Bounds on the width of the lowest band of a planar rotor in the potential −cos 2φ + 8 cos 3φ + 8 cos 6φ

A planar rotor has H = (n − g)² + V in units of its rotational constant, with V = −cos 2φ + 8 cos 3φ + 8 cos 6φ and n = −i d/dφ on functions of period 2π. A flux of g quanta threads its ring. Bound the width of the lowest band, Δ, which is the ground energy at g = ½ minus that at g = 0.

Bounds, including derived ones, are rounded outwards (lower ones down, upper ones up). The relative width of Δ's interval comes from the printed numbers.

Gauging g away makes ψ periodic at g = 0 and antiperiodic at g = ½. Let E₀ be the lowest periodic level, and E₊ and E₋ the lowest even and odd antiperiodic ones, so that Δ = min(E₊, E₋) − E₀. In z = cos φ, V = 256z⁶ − 384z⁴ + 32z³ + 142z² − 24z − 7. Each of these states has the sign of a known function G, so μₜ = ∫zᵗ Gψ dφ are moments of a positive measure (Handy and Bessis). Write (H − E)Gh = GR, with primes for d/dz. Then ∫GRψ = 0 for h = zᵗ is their recursion, and their Hankel minors are nonnegative.
For E₀, with G = 1 and μ₀ = 1:
  R = (z² − 1)h″ + zh′ + (256z⁶ − 384z⁴ + 32z³ + 142z² − 24z − 7 − E)h
  256μₜ₊₆ − 384μₜ₊₄ + 32μₜ₊₃ + 142μₜ₊₂ − 24μₜ₊₁ + [(t² − 7) − E]μₜ − t(t − 1)μₜ₋₂ = 0
  μ₆ = (7 + E + 24μ₁ − 142μ₂ − 32μ₃ + 384μ₄)/256
  μ₇ = (6μ₁ + Eμ₁ + 24μ₂ − 142μ₃ − 32μ₄ + 384μ₅)/256
  μ₈ = (25 + 3E + 72μ₁ − 420μ₂ + 2Eμ₂ − 48μ₃ + 868μ₄ − 64μ₅)/512
  μ₄μ₆ − μ₅² = (7μ₄ + Eμ₄ + 24μ₁μ₄ − 142μ₂μ₄ − 32μ₃μ₄ + 384μ₄² − 256μ₅²)/256 ≥ 0
For E₊, with G = cos(φ/2) and μ₀ = 1:
  R = (z² − 1)h″ + (2z − 1)h′ + (256z⁶ − 384z⁴ + 32z³ + 142z² − 24z − 6.75 − E)h
  256μₜ₊₆ − 384μₜ₊₄ + 32μₜ₊₃ + 142μₜ₊₂ − 24μₜ₊₁ + [0.25(4t² + 4t − 27) − E]μₜ − tμₜ₋₁ − t(t − 1)μₜ₋₂ = 0
  μ₆ = (27 + 4E + 96μ₁ − 568μ₂ − 128μ₃ + 1536μ₄)/1024
  μ₇ = (4 + 19μ₁ + 4Eμ₁ + 96μ₂ − 568μ₃ − 128μ₄ + 1536μ₅)/1024
  μ₈ = (97 + 12E + 304μ₁ − 1698μ₂ + 8Eμ₂ − 192μ₃ + 3472μ₄ − 256μ₅)/2048
  μ₄μ₆ − μ₅² = (27μ₄ + 4Eμ₄ + 96μ₁μ₄ − 568μ₂μ₄ − 128μ₃μ₄ + 1536μ₄² − 1024μ₅²)/1024 ≥ 0
For E₋, with G = sin(φ/2) and μ₀ = 1:
  R = (z² − 1)h″ + (2z + 1)h′ + (256z⁶ − 384z⁴ + 32z³ + 142z² − 24z − 6.75 − E)h
  256μₜ₊₆ − 384μₜ₊₄ + 32μₜ₊₃ + 142μₜ₊₂ − 24μₜ₊₁ + [0.25(4t² + 4t − 27) − E]μₜ + tμₜ₋₁ − t(t − 1)μₜ₋₂ = 0
  μ₆ = (27 + 4E + 96μ₁ − 568μ₂ − 128μ₃ + 1536μ₄)/1024
  μ₇ = (−4 + 19μ₁ + 4Eμ₁ + 96μ₂ − 568μ₃ − 128μ₄ + 1536μ₅)/1024
  μ₈ = (97 + 12E + 272μ₁ − 1698μ₂ + 8Eμ₂ − 192μ₃ + 3472μ₄ − 256μ₅)/2048
  μ₄μ₆ − μ₅² = (27μ₄ + 4Eμ₄ + 96μ₁μ₄ − 568μ₂μ₄ − 128μ₃μ₄ + 1536μ₄² − 1024μ₅²)/1024 ≥ 0

An h with R > 0 contradicts this, and so excludes E. For G = sin(φ/2) and E = −3.8,
  h = −z⁸ − z⁷ + z⁶ + 1.7z⁵ + 0.4z⁴ − 0.74z³ − 0.13z² + 0.39z + 0.191
  h′ = −8z⁷ − 7z⁶ + 6z⁵ + 8.5z⁴ + 1.6z³ − 2.22z² − 0.26z + 0.39
  h″ = −56z⁶ − 42z⁵ + 30z⁴ + 34z³ + 4.8z² − 4.44z − 0.26
  R = −256z¹⁴ − 256z¹³ + 640z¹² + 787.2z¹¹ − 455.6z¹⁰ − 928.24z⁹ − 35.53z⁸ + 553.15z⁷ + 179.186z⁶ − 174.615z⁵ − 76.244z⁴ + 25.515z³ + 10.3455z² − 0.7745z + 0.08655
R is positive for −1 < z < 1, with minimum 0.0014 at z ≈ −0.904. As h > 0 too, the local energy E + R/h exceeds E, and E₋ > −3.8 (Barta).
The table has the best bounds found as more moments are used, each with an exactly checked h. Diagonalization guides the search for E.

moments up to | E₀ | E₊ | E₋ | Δ | seconds
z⁶ | [−9.69, 16.60] | [−9.44, 16.76] | [−9.42, 16.89] | ≤ 26.5 | 0.2
z⁸ | [−9.16, 15.53] | [−8.86, 14.17] | [−8.82, 16.20] | ≤ 23.4 | 0.2
z¹⁰ | [−8.25, 3.50] | [−7.79, 3.85] | [−7.47, 2.70] | ≤ 11.0 | 0.2
z¹² | [−4.46, 0.01] | [−3.53, 1.45] | [−4.29, 0.47] | ≤ 4.93 | 0.3
z¹⁶ | [−3.45, −2.65] | [−2.71, −1.74] | [−3.43, −2.65] | ≤ 0.8 | 0.3
z²⁰ | [−3.094, −3.005] | [−2.252, −2.178] | [−3.061, −3.023] | ≤ 0.071 | 0.4
z²⁴ | [−3.0511, −3.0425] | [−2.2159, −2.2117] | [−3.0456, −3.0399] | ≤ 0.0112 | 0.7
z²⁸ | [−3.04690, −3.04674] | [−2.21393, −2.21369] | [−3.04281, −3.04265] | [0.00393, 0.00425] | 1
z³² | [−3.046824, −3.046807] | [−2.213816, −2.213804] | [−3.0427357, −3.0427291] | [0.0040713, 0.0040949] | 1
z⁴⁰ | [−3.046815472, −3.046815468] | [−2.213809394, −2.213809388] | [−3.042732502, −3.042732498] | [0.004082966, 0.004082974] | 3

The last interval for Δ has a width of 2.0×10⁻⁶ times its midpoint. At g = ½ the ground state is odd about φ = 0 in this gauge, and the first excitation energy lies in [0.828923104, 0.828923114].

The same method gives Δ as the moment of inertia is scaled, with V and the unit of energy kept. The factor 3 was not tried, as diagonalization gives too small a Δ there.

factor | Δ
0.5 | [0.154390, 0.154467]
1 | [0.004082966, 0.004082974]
2 | [0.000015842, 0.000015930]